Binary alloy on the lattice of corner-sharing octahedra, with V₁, V₂, V₂′, V₃ and V₄

The infinite lattice of corner-sharing octahedra consists of the integer points (x, y, z) with exactly one odd coordinate, with metric R² = x² + y² + z². Each site has an occupation n = 0 or 1, and H = Σ V nᵢnⱼ, counting each pair once, with couplings labelled by symmetry class. A solute atom has n = 1, and a host atom n = 0.

class | R² | example | pairs per site
1 | 2 | (1,0,0) to (0,1,0) | 4
2 | 4 | (0,1,0) to (2,1,0), ends share 2 class-1 neighbours | 2
2′ | 4 | (−1,0,0) to (1,0,0), ends share 4 class-1 neighbours | 1
3 | 6 | (2,1,0) to (0,0,1) | 8
4 | 8 | (−1,0,0) to (1,2,0), a site at its midpoint | 4

Bound the least energy per site E₀ at each concentration θ from 0 to 1/2, for (V₁, V₂, V₂′, V₃, V₄) = (5, −2, −1, 1, −1), (6, 3, 1, 1, −1), (10, 1, −3, 3, 1), (10, 3, −8, 3, 4), (8, 1, −2, −1, 1) and (4, −1, 1, 1, 1).

With spatial averages θ = ⟨n⟩ and P = ⟨nᵢnⱼ⟩, the energy per site is E = 4V₁P₁ + 2V₂P₂ + V₂′P₂′ + 8V₃P₃ + 4V₄P₄. An inequality that holds in every state of a small cluster can be averaged over all the cluster's symmetry images. That makes it a linear constraint on these moments in any configuration, periodic or not. Below, a, b, c, … are the values on a cluster's sites, in order, and brackets give the classes of their pairs. Coexisting domains of two structures attain the chord between their points (θ, E). Kanamori's method proves a chord to be E₀ by writing E minus the chord as a sum of nonnegative terms.

For (5, −2, −1, 1, −1), E = 20P₁ − 4P₂ − P₂′ + 8P₃ − 4P₄. A search of periodic cells suggests these structures, with moments (θ, P₁, P₂, P₂′, P₃, P₄):
I: the pure host; (0, 0, 0, 0, 0, 0); E = 0
II: solute atoms only where z ≡ 1 mod 2 (3-site cell, space group P4/mmm); (1/3, 0, 1/3, 1/3, 0, 1/3); E = −3
III: host atoms only where z ≡ 1 mod 2 (3-site cell, space group P4/mmm); (2/3, 1/3, 2/3, 2/3, 1/3, 2/3); E = 10/3

On the pair a (−1,0,0), b (1,0,0) [in class 2′], L₁ = ⟨b(1−a)⟩ = θ − P₂′ ≥ 0.
On the right triangle a (0,1,0), b (2,1,0), c (0,0,1) [ac in class 1; ab in 2; bc in 3], the integer N = b+c−a has ⟨N⟩ = θ and ⟨N²⟩ = 3θ − 2P₁ − 2P₂ + 2P₃, so N(N−1) ≥ 0 gives L₂ = θ − P₁ − P₂ + P₃ ≥ 0.
On (−1,0,0), (1,2,0), (0,0,1) [ac in 1; bc in 3; ab in 4], (b+c−a)(b+c−a−1) ≥ 0 gives L₃ = θ − P₁ + P₃ − P₄ ≥ 0.
Chord I–II is exact, as E + 9θ = L₁ + 4L₂ + 4L₃ + 28P₁ ≥ 0.
On (1,0,0), (0,1,0), (0,0,1) [all pairs in class 1], (a+b+c−1)(a+b+c−2) ≥ 0 gives L₄ = 1 − 3θ + 3P₁ ≥ 0.
Chord II–III is exact, as E − (19θ − 28/3) = L₁ + 4L₂ + 4L₃ + (28/3)L₄ ≥ 0.

A linear program at fixed θ also bounds E₀, starting from the range that the one-site moment leaves each term alone (Fréchet's inequalities). At the θ of II these already give E₀ ≥ −3, which it attains. The L add nothing there.

For (6, 3, 1, 1, −1), E = 24P₁ + 6P₂ + P₂′ + 8P₃ − 4P₄. The candidates are:
I: θ = 0, E = 0
IV: solute atoms only at (0,1,0), with periods (2,2,0), (2,0,2), (0,2,2) (6-site cell, space group I4/mmm); (1/6, 0, 0, 0, 0, 1/6); E = −2/3
II: θ = 1/3, E = 1
V: solute atoms only at (0,1,0), (0,0,1), (0,1,2), with periods (2,2,0), (2,0,2), (0,2,2) (6-site cell, space group Fmmm); (1/2, 1/6, 1/3, 1/3, 1/6, 1/2); E = 17/3

Chord I–IV is exact, as E + 4θ = 4L₃ + 28P₁ + 6P₂ + P₂′ + 4P₃ ≥ 0.
On (−1,0,0), (1,0,0), (1,2,0) [bc in 2; ab in 2′; ac in 4], (b+c−a)(b+c−a−1) ≥ 0 gives L₅ = θ + P₂ − P₂′ − P₄ ≥ 0.
On a (0,1,0), b (2,1,0), c (1,2,0), d (0,0,1), e (2,0,1), f (1,2,2) [ac, ad, bc, be in 1; ab, cf, de in 2; ae, af, bd, bf, cd, ce, df, ef in 3], N = a+b+c+d+e+f has ⟨N⟩ = 6θ and ⟨N²⟩ = 6θ + 8P₁ + 6P₂ + 16P₃, so (N−1)(N−2) ≥ 0 gives L₆ = 1 − 6θ + 4P₁ + 3P₂ + 8P₃ ≥ 0.
On the regular octahedron a (0,0,−1), b (0,−1,0), c (−1,0,0), d (1,0,0), e (0,1,0), f (0,0,1) [ab, ac, ad, ae, bc, bd, bf, ce, cf, de, df, ef in 1; af, be, cd in 2′], N = a+b+c+d+e+f has ⟨N⟩ = 6θ and ⟨N²⟩ = 6θ + 24P₁ + 6P₂′, so (N−1)(N−2) ≥ 0 gives L₇ = 1 − 6θ + 12P₁ + 3P₂′ ≥ 0.
Chord IV–II is exact, as E − (10θ − 7/3) = (8/11)L₃ + (36/11)L₅ + (10/11)L₆ + (47/33)L₇ + 4P₁ ≥ 0.
On the sites of L₇, N = a+b+c+d+e+f has ⟨N⟩ = 6θ and ⟨N²⟩ = 6θ + 24P₁ + 6P₂′, so (N−2)(N−3) ≥ 0 gives L₈ = 1 − 4θ + 4P₁ + P₂′ ≥ 0.
On the sites of L₆, N = a+b+c+d+e+f has ⟨N⟩ = 6θ and ⟨N²⟩ = 6θ + 8P₁ + 6P₂ + 16P₃, so (N−2)(N−3) ≥ 0 gives L₉ = 3 − 12θ + 4P₁ + 3P₂ + 8P₃ ≥ 0.
Chord II–V is exact, as E − (28θ − 25/3) = (8/11)L₃ + (4/3)L₄ + (36/11)L₅ + (47/11)L₈ + (10/11)L₉ ≥ 0.
The formation energies E − 35θ are −13/2 (IV), −32/3 (II) and −71/6 (V). At θ = 1/2 the linear program's bound, with Fréchet's inequalities always kept, drops from 17/3 to 11/2 without L₄, 14/3 without L₅, 13/3 without L₈ and 157/33 without L₉. No other single L matters there.

For (10, 1, −3, 3, 1), E = 40P₁ + 2P₂ − 3P₂′ + 24P₃ + 4P₄. The candidates are:
I: θ = 0, E = 0
VI: solute atoms only where y + z ≡ 0 mod 4 (6-site cell, space group P4/mmm); (1/6, 0, 0, 1/6, 0, 0); E = −1/2
II: θ = 1/3, E = 1
VII: solute atoms only at (1,0,0), (0,0,1), (0,0,3), with periods (2,0,0), (0,2,2), (0,2,−2) (6-site cell, space group Cmmm); (1/2, 1/6, 1/3, 1/2, 1/6, 1/3); E = 67/6

Chord I–VI is exact, as E + 3θ = 3L₁ + 40P₁ + 2P₂ + 24P₃ + 4P₄ ≥ 0.
On the sites of L₅, (a−b+c)(a−b+c−1) ≥ 0 gives L₁₀ = θ − P₂ − P₂′ + P₄ ≥ 0.
On a (0,0,−1), b (1,0,0), c (0,1,0), d (2,1,0), e (1,2,0), f (2,0,1) [ab, ac, bc, bd, bf, ce, de, df in 1; be, cd in 2; ad, ae, cf, ef in 3; af in 4], N = a+b+c+d+e+f has ⟨N⟩ = 6θ and ⟨N²⟩ = 6θ + 16P₁ + 4P₂ + 8P₃ + 2P₄, so (N−1)(N−2) ≥ 0 gives L₁₁ = 1 − 6θ + 8P₁ + 2P₂ + 4P₃ + P₄ ≥ 0.
Chord VI–II is exact, as E − (9θ − 2) = L₆ + 3L₁₀ + L₁₁ + 28P₁ + 12P₃ ≥ 0.
On (1,2,0), (0,0,1), (2,1,2) [all pairs in class 3], (a+b+c−1)(a+b+c−2) ≥ 0 gives L₁₂ = 1 − 3θ + 3P₃ ≥ 0.
On the sites of L₁₁, N = a+b+c+d+e+f has ⟨N⟩ = 6θ and ⟨N²⟩ = 6θ + 16P₁ + 4P₂ + 8P₃ + 2P₄, so (N−2)(N−3) ≥ 0 gives L₁₃ = 3 − 12θ + 8P₁ + 2P₂ + 4P₃ + P₄ ≥ 0.
Chord II–VII is exact, as E − (61θ − 58/3) = (28/3)L₄ + L₉ + 3L₁₀ + 4L₁₂ + L₁₃ ≥ 0.
The formation energies E − 67θ are −35/3 (VI), −64/3 (II) and −67/3 (VII).

For (10, 3, −8, 3, 4), E = 40P₁ + 6P₂ − 8P₂′ + 24P₃ + 16P₄. The candidates are:
I: θ = 0, E = 0
VI: θ = 1/6, E = −4/3
VIII: solute atoms only at (1,0,0), (3,0,0), (0,1,0), (0,3,0), with periods (2,2,2), (2,−2,2), (−2,2,2) (12-site cell, space group I4/mmm); (1/3, 1/12, 0, 1/3, 1/12, 0); E = 8/3
IX: solute atoms only at (1,0,0), (3,0,0), (0,1,0), (0,3,0), (0,0,1), (0,0,3), with periods (2,2,2), (2,−2,2), (−2,2,2) (12-site cell, space group Im-3m); (1/2, 1/4, 0, 1/2, 1/4, 0); E = 12

Chord I–VI is exact, as E + 8θ = 8L₁ + 40P₁ + 6P₂ + 24P₃ + 16P₄ ≥ 0.
Chord VI–VIII is exact, as E − (24θ − 16/3) = (8/3)L₁ + (2/3)L₆ + (16/3)L₁₀ + (14/3)L₁₁ + 6P₄ ≥ 0.
Chord VIII–IX is exact, as E − (56θ − 16) = (8/3)L₁ + (2/3)L₉ + (16/3)L₁₀ + (14/3)L₁₃ + 6P₄ ≥ 0.
The formation energies E − 78θ are −43/3 (VI), −70/3 (VIII) and −27 (IX). At θ = 1/2 the linear program's bound drops from 12 to 35/3 without L₉, 29/3 without L₁₀ and 29/3 without L₁₃. No other single L matters there.

For (8, 1, −2, −1, 1), E = 32P₁ + 2P₂ − 2P₂′ − 8P₃ + 4P₄. The candidates are:
I: θ = 0, E = 0
X: solute atoms only at (2,1,0), (2,3,0), (0,0,1), (1,2,2), (3,2,2), (0,0,3), with periods (4,0,0), (0,4,0), (0,0,4) (24-site cell, space group Pm-3n); (1/4, 0, 0, 1/4, 1/8, 0); E = −3/2
XI: solute atoms only where 2x + z ≡ 0 mod 4 (6-site cell, space group P4₂/mmc); (1/3, 0, 1/6, 1/3, 1/6, 1/6); E = −1
XII: solute atoms only at (0,1,0), (1,2,0), (0,3,0), (0,0,1), (1,2,2), (0,0,3), with periods (2,0,2), (2,0,−2), (0,4,0) (12-site cell, space group P4₂/mcm); (1/2, 1/6, 1/6, 1/2, 1/3, 1/6); E = 8/3

On (2,1,0), (1,2,0), (0,0,1) [ab in 1; ac, bc in 3], (a+b−c)(a+b−c−1) ≥ 0 gives L₁₄ = θ + P₁ − 2P₃ ≥ 0.
Chord I–X is exact, as E + 6θ = 2L₁ + 4L₁₄ + 28P₁ + 2P₂ + 4P₄ ≥ 0.
On the square a (1,0,0), b (0,1,0), c (2,1,0), d (1,2,0) [ab, ac, bd, cd in 1; ad, bc in 2], N = a+b+c+d has ⟨N⟩ = 4θ and ⟨N²⟩ = 4θ + 8P₁ + 4P₂, so (N−1)(N−2) ≥ 0 gives L₁₅ = 1 − 4θ + 4P₁ + 2P₂ ≥ 0.
On a (0,−1,0), b (−1,0,0), c (1,0,0), d (0,1,0), e (2,1,0), f (1,2,0), g (2,0,1), add these lines, whose means follow the arrows:
  2(c + g) − (a + b + e + f) → 0
  2(bd + cg + df) + ab + ef − 2cd → 6P₁
  −2cf → −2P₂
  −2bc → −2P₂′
  −2(dg + fg) → −4P₃
  3bf + ae → 4P₄
  af + be − 2bg → 0, in a further class 5, with R² = 10
Over 2⁷ states the least sum is −1, so L₁₆ = 1 + 6P₁ − 2P₂ − 2P₂′ − 4P₃ + 4P₄ ≥ 0.
Chord X–XI is exact, as E − (6θ − 3) = 2L₁₄ + 2L₁₅ + L₁₆ + 16P₁ ≥ 0.
Chord XI–XII is exact, as E − (22θ − 25/3) = (16/3)L₄ + 2L₁₄ + 2L₁₅ + L₁₆ ≥ 0.
The formation energies E − 28θ are −17/2 (X), −31/3 (XI) and −34/3 (XII). At θ = 1/2 the linear program's bound drops from 8/3 to 2 without L₄, 2 without L₁₄, 29/12 without L₁₅ and 7/3 without L₁₆. No other single L matters there.

For (4, −1, 1, 1, 1), E = 16P₁ − 2P₂ + P₂′ + 8P₃ + 4P₄. The candidates are:
I: θ = 0, E = 0
XIII: solute atoms only where z ≡ 1 mod 4 (6-site cell, space group P4/mmm); (1/6, 0, 1/6, 0, 0, 0); E = −1/3
XIV: solute atoms only where 3x + z ≡ 1 mod 6 (9-site cell, space group Pmmm); (2/9, 0, 1/6, 1/9, 0, 1/18); E = 0
II: θ = 1/3, E = 1
XV: solute atoms only where 3y + z ≡ 1, 3 mod 6 (9-site cell, space group Pmmm); (4/9, 1/9, 7/18, 1/3, 1/9, 5/18); E = 10/3
XVI: solute atoms only at (0,1,0), (0,0,1), (0,1,2), with periods (2,0,0), (0,2,0), (0,0,4) (6-site cell, space group Pmmm); (1/2, 1/6, 1/2, 1/3, 1/6, 1/3); E = 14/3

Chord I–XIII is exact, as E + 2θ = 2L₂ + 18P₁ + P₂′ + 6P₃ + 4P₄ ≥ 0.
On a (2,0,−1), b (0,−1,0), c (1,0,0), d (2,1,0), e (1,2,0), f (0,0,1), g (2,2,1), k (1,0,2), l (0,1,2), m (1,2,2), add:
  2m − 2(a + b + c + d + f + g + l) → −12θ
  4(ac + bc) + 2(ad + bf + cd + cf + dg + fl) → 20P₁
  ce + ck → 2P₂
  4ab + 2(ae + bk + cg + cl + df + dk + ef + el + gk + gl) → 24P₃
  2(af + ag + bd + bl) → 8P₄
  2(dl + fg) − 2(cm + ek) → 0, in a further class 4′, with R² = 8
  2(al + bg) − 2(am + bm) → 0, in a further class 7, with R² = 14
Over 2¹⁰ states the least sum is −2, so L₁₇ = 1 − 6θ + 10P₁ + P₂ + 12P₃ + 4P₄ ≥ 0.
Chord XIII–XIV is not proved: E − (6θ − 29/21) = (23/21)L₇ + (16/7)L₁₀ + (2/7)L₁₇ + (32/7)P₃ + (4/7)P₄ ≥ 0 falls 1/21 short.
On a (0,0,−1), b (0,−1,0), c (1,0,0), d (2,1,0), e (2,0,1) [ab, ac, bc, cd, ce, de in 1; ad, be in 3; ae, bd in 4], N = a+b+c+d+e has ⟨N⟩ = 5θ and ⟨N²⟩ = 5θ + 12P₁ + 4P₃ + 4P₄, so (N−1)(N−2) ≥ 0 gives L₁₈ = 1 − 5θ + 6P₁ + 2P₃ + 2P₄ ≥ 0.
On a (0,0,−1), b (0,−1,0), c (−1,0,0), d (1,0,0), e (0,1,0), f (2,1,0), g (0,0,1), add:
  −(a + b + c + d + g) → −5θ
  ab + ac + ad + bc + bd + bg + ce + cg + de + dg → 10P₁
  −ef → −P₂
  ag + cd → 2P₂′
  af + fg → 2P₃
  bf → P₄
Over 2⁷ states the least sum is −1, so L₁₉ = 1 − 5θ + 10P₁ − P₂ + 2P₂′ + 2P₃ + P₄ ≥ 0.
Chord XIV–II is exact, as E − (9θ − 2) = L₁₀ + L₁₈ + L₁₉ + 4P₃ ≥ 0.
On a (0,0,−1), b (2,0,−1), c (0,−1,0), d (1,0,0), e (2,1,0), f (1,2,0), g (0,0,1), k (2,0,1), add:
  −2(a + b + f + g + k) − 4(c + d + e) → −22θ
  4cd + 2(de + ef) + ac + ad + bd + be + cg + dg + dk + ek → 16P₁
  ae + af + bc + bf + ck + eg + fg + fk → 8P₃
  2ce + ak + bg → 4P₄
Over 2⁸ states the least sum is −6, so L₂₀ = 3 − 11θ + 8P₁ + 4P₃ + 2P₄ ≥ 0.
On a (0,0,−1), b (0,−1,0), c (−1,0,0), d (1,0,0), e (0,1,0), f (2,1,0), g (1,2,0), k (0,0,1), add:
  −(f + g) − 2(a + b + c + k) → −10θ
  ab + ac + bc + bd + bk + ce + ck + fg → 8P₁
  −(dg + ef) → −2P₂
  ak → P₂′
  af + ag + fk + gk → 4P₃
  bf + cg → 2P₄
Over 2⁸ states the least sum is −3, so L₂₁ = 3 − 10θ + 8P₁ − 2P₂ + P₂′ + 4P₃ + 2P₄ ≥ 0.
Chord II–XV is exact, as E − (21θ − 6) = L₂₀ + L₂₁ ≥ 0.
On the sites of L₁₈, N = a+b+c+d+e has ⟨N⟩ = 5θ and ⟨N²⟩ = 5θ + 12P₁ + 4P₃ + 4P₄, so (N−2)(N−3) ≥ 0 gives L₂₂ = 3 − 10θ + 6P₁ + 2P₃ + 2P₄ ≥ 0.
Chord XV–XVI is exact, as E − (24θ − 22/3) = (3/2)L₈ + L₁₀ + (4/3)L₁₂ + (1/2)L₂₁ + L₂₂ ≥ 0.
The formation energies E − 27θ are −29/6 (XIII), −6 (XIV), −8 (II), −26/3 (XV) and −53/6 (XVI). At θ = 1/2 the linear program's bound drops from 14/3 to 151/33 without L₁₂ and 9/2 without L₂₂. No other single L matters there.

The searches whose results were kept took 1 s.